Two-dimensional H₂⁺ at a bond length of 0.4 in an elliptical cavity, odd in z: finding a lower bound with a short, complete proof

An electron moves in the xz plane around two fixed nuclei on the z axis: A, of charge 1, at z = −0.2, and B, of charge 1, at z = 0.2. Its distances are a from A and b from B. A hard wall confines it to a + b ≤ 2. E is the lowest level that is odd in z. In atomic units, without the constant Coulomb energy between A and B,
  H = −∇²/2 + V, with V = −1/a − 1/b.
A large variational calculation gives E ≈ 1.71924 (computed). The task is to prove a lower bound without a basis set.

Use the elliptic coordinates λ = 5(a + b)/2 and μ = 5(a − b)/2, and let p = λ² − μ², so that 1 ≤ λ ≤ 5, −1 ≤ μ ≤ 1 and V = −10λ/p. The lowest state is unique and has no nodes beyond those that its symmetry forces, so it is χ times a function of λ and μ that is even in μ, where χ = z. As ∇²χ = 0, ∇²(χf) = χΔf, where Δf = ∇²f + 2∇χ·∇f/χ. Then
  |∇λ|² = 25(λ² − 1)/p, |∇μ|² = 25(1 − μ²)/p, ∇λ·∇μ = 0, Δλ = 75λ/p − 50/(λp), Δμ = 50/(μp) − 75μ/p.

The local energy of φ = χ exp(−S) is
  W = Hφ/φ = V + ΔS/2 − |∇S|²/2.
For any state ψ of this form, integration by parts gives ⟨ψ|H − W|ψ⟩ = ∫|∇ψ − ψ∇φ/φ|²/2 ≥ 0, so E ≥ inf W (Barta's inequality). Here S must be finite inside the region. It may have cusps, but no kink across a line, which would add a delta function to W. To be checked by hand, the proof must be short, so allow at most 25 terms in the numerator of W minus a constant, as one fraction in λ and μ. Limits are for ε → 0⁺. Proved bounds are rounded outwards.

A beam search adds simple terms to S one at a time, within that limit, with constants sized from the variational calculation. At each step it keeps up to three forms of S, judged by their gap to the computed E and the length of the numerator, and in all it tries about 100. The steps below retrace the start of the winning form, and show in hindsight that all but the last fall short of the final bound. Each new term is compared with others that are picked afterwards, from those that do clearly worse, or from the best few of those that are too long for the search.

Start with S = αλ + β ln(5 − λ), for which
  W = −25α/(λp) + 5(15α − 4)λ/(2p) + 25β/(λp(5 − λ)) − 75βλ/(2p(5 − λ)) − 25β(λ² − 1)/(2p(5 − λ)²) − 25(α − β/(5 − λ))²(λ² − 1)/(2p).
A search over simple configurations finds a few that bound inf W from above.
  At λ = 1, μ = 1 − ε (at B), εW tends to C₁ = 25α/4 − 25β/16 − 5, which must not be negative.
  At λ = 4, μ = 1 (on the axis, 0.60 from B), W is W₁ = −25α²/2 + 25αβ − 25β²/2 + 115α/12 − 265β/12 − 8/3.
So inf W ≤ W₁ + 8C₁/3 = −25α²/2 + 25αβ − 25β²/2 + 105α/4 − 105β/4 − 16 = −71/32 − (20α − 20β − 21)²/32. Whatever the coefficients, that is at most −2.2.

Some candidates for a term γf, with all the coefficients optimized (computed):
  f | terms in the numerator | best γ | inf W
  μ²/(2 + μ²) | 33 | −0.045 | −1.9
  ln(2 + μ²) | 21 | −0.040 | −1.8
  1/λ | 12 | −0.44 | 1.2
The winning form has f = 1/λ, for which Δf = −25/(λp), so that S = αλ + β ln(5 − λ) + γ/λ and
  W = 25γ(λ² − 1)/(λ³p) + 25γ/(λ³p) − 25(2α + 3γ)/(2λp) + 5(15α − 4)λ/(2p) + 25β/(λp(5 − λ)) − 75βλ/(2p(5 − λ)) − 25β(λ² − 1)/(2p(5 − λ)²) − 25(λ² − 1)(−γ/λ² + α − β/(5 − λ))²/(2p).
A search over simple configurations finds a few that bound inf W from above.
  At λ = 5 − ε, μ = 0 (at the wall, in the midplane), ε²W tends to C₁ = −12β² − 12β, which must not be negative.
  At λ = 2, μ = 0 (in the midplane), W is W₁ = −75α²/8 + 25αβ/4 + 75αγ/16 − 25β²/24 − 25βγ/16 − 75γ²/128 + 125α/8 − 25β/4 − 25γ/16 − 5.
  At λ = 1, μ = 0 (between A and B, in the midplane), W is W₂ = 25α/2 − 25β/8 − 25γ/2 − 10.
  At λ = 3, μ = 0 (in the midplane), W is W₃ = −100α²/9 + 100αβ/9 + 200αγ/81 − 25β²/9 − 100βγ/81 − 100γ²/729 + 625α/54 − 925β/108 − 25γ/54 − 10/3.
So inf W ≤ 11W₁/25 + 11W₂/100 + 9W₃/20 + 3C₁/31 = −73α²/8 + 31αβ/4 + 457αγ/144 − 2135β²/744 − 179βγ/144 − 3313γ²/10368 + 323α/24 − 24133β/2976 − 109γ/48 − 24/5, which is concave. Whatever the coefficients, that is at most 1.34.

Some candidates for a term δf, with all the coefficients optimized (computed):
  f | terms in the numerator | best δ | inf W
  μ⁶ | 24 | no gain (meaning under about 1% of what is left to gain)
  μ²/(2 + μ²) | 48 | 0.064 | 1.53
  ln(1 + λ) | 14 | 0.16 | 1.21
  1/λ² | 14 | 0.072 | 1.25
  λμ² | 21 | 0.014 | 1.49
  μ² | 15 | 0.016 | 1.58
The winning form has f = μ², for which Δf = 50(3 − 4μ²)/p, so that S = αλ + β ln(5 − λ) + γ/λ + δμ².
The winning form has one more term, ln(6 − λ), which raises inf W to about 1.627 (computed). But no short proof is found beyond this step, so stop here.
This step's optimum has α ≈ 0.231, β ≈ −1.00, γ ≈ −0.375 and δ ≈ 0.0159. To leave room to round the coefficients, aim for E ≥ 1.56.

Round the coefficients to fractions one at a time, optimizing the rest again. Repeat with larger denominators, and keep the shortest proof found. With S = 0.232λ − ln(5 − λ) − 0.376/λ + 0.016μ²,
  p(V − 1.56) = −10λ − 1.56λ² + 1.56μ²
  pΔS/2 = −1.1/λ + 8.7λ − 25/(λ(5 − λ)) + 37.5λ/(5 − λ) − 12.5/(5 − λ)² + 12.5λ²/(5 − λ)² + 1.2 − 1.6μ²
  p|∇S|²/2 = 12.5(0.376/λ² + 0.232 + 1/(5 − λ))²(λ² − 1) + 0.0128μ²(1 − μ²)
The variables separate, as p(W − 1.56) = F + G with
  F = −1.1/λ − 1.3λ − 1.56λ² − 25/(λ(5 − λ)) + 37.5λ/(5 − λ) − 12.5/(5 − λ)² + 12.5λ²/(5 − λ)² − 12.5(0.376/λ² + 0.232 + 1/(5 − λ))²(λ² − 1)
  G = 1.2 − 0.0528μ² + 0.0128μ⁴
Numerically, F is lowest near λ = 1.20, at −1.128, and G near μ = 1.00, at 1.160. As p > 0, it is enough to prove F ≥ −1.14 and G ≥ 1.14.
Clearing the denominators of F,
  N = 1250λ⁴(5 − λ)(1.14 + F) = 11045 − 2209λ + 14335λ² − 38642λ³ − 5425λ⁴ + 39210λ⁵ − 19580λ⁶ + 2791λ⁷
Put λ = 1 + 4v, with 0 ≤ v ≤ 1. Then
  N = 1525 − 52232v + 365920v² + 2421952v³ − 1379840v⁴ − 20130816v⁵ − 176128v⁶ + 45727744v⁷
Rounding each coefficient down gives N ≥ 20Q, where
  Q = 76 − 2615v + 18250v² + 121000v³ − 69000v⁴ − 1010000v⁵ − 8850v⁶ + 2285000v⁷
    Its terms come closest to cancelling near v = 0.5, so try simple squares, including some that are small there, and choose among them by linear programming:
    = 1000v⁴(1 − 2v)²(539 + 554v) + (1 − 21v + 38v²)²(202 + 1371v)/3 + 16977v⁴(1 − 2v)²(1 − v²) + 61(1 − 18v + 32v²)²/9 + 17/9 + 26v²/9 + 3v³ + 2027v⁴/9 + 219v⁶ + 1092v⁷ + 67908v⁸
Clearing the denominators of G,
  M = 1250(G − 1.14) = 75 − 66μ² + 16μ⁴
Using the symmetry, take 0 ≤ μ ≤ 1. Then
  M = 66(1 − μ²) + 9 + 16μ⁴
In the final forms, every term is a product of squares and of factors that are nonnegative in the allowed ranges, so W ≥ 1.56 everywhere, and E ≥ 1.56.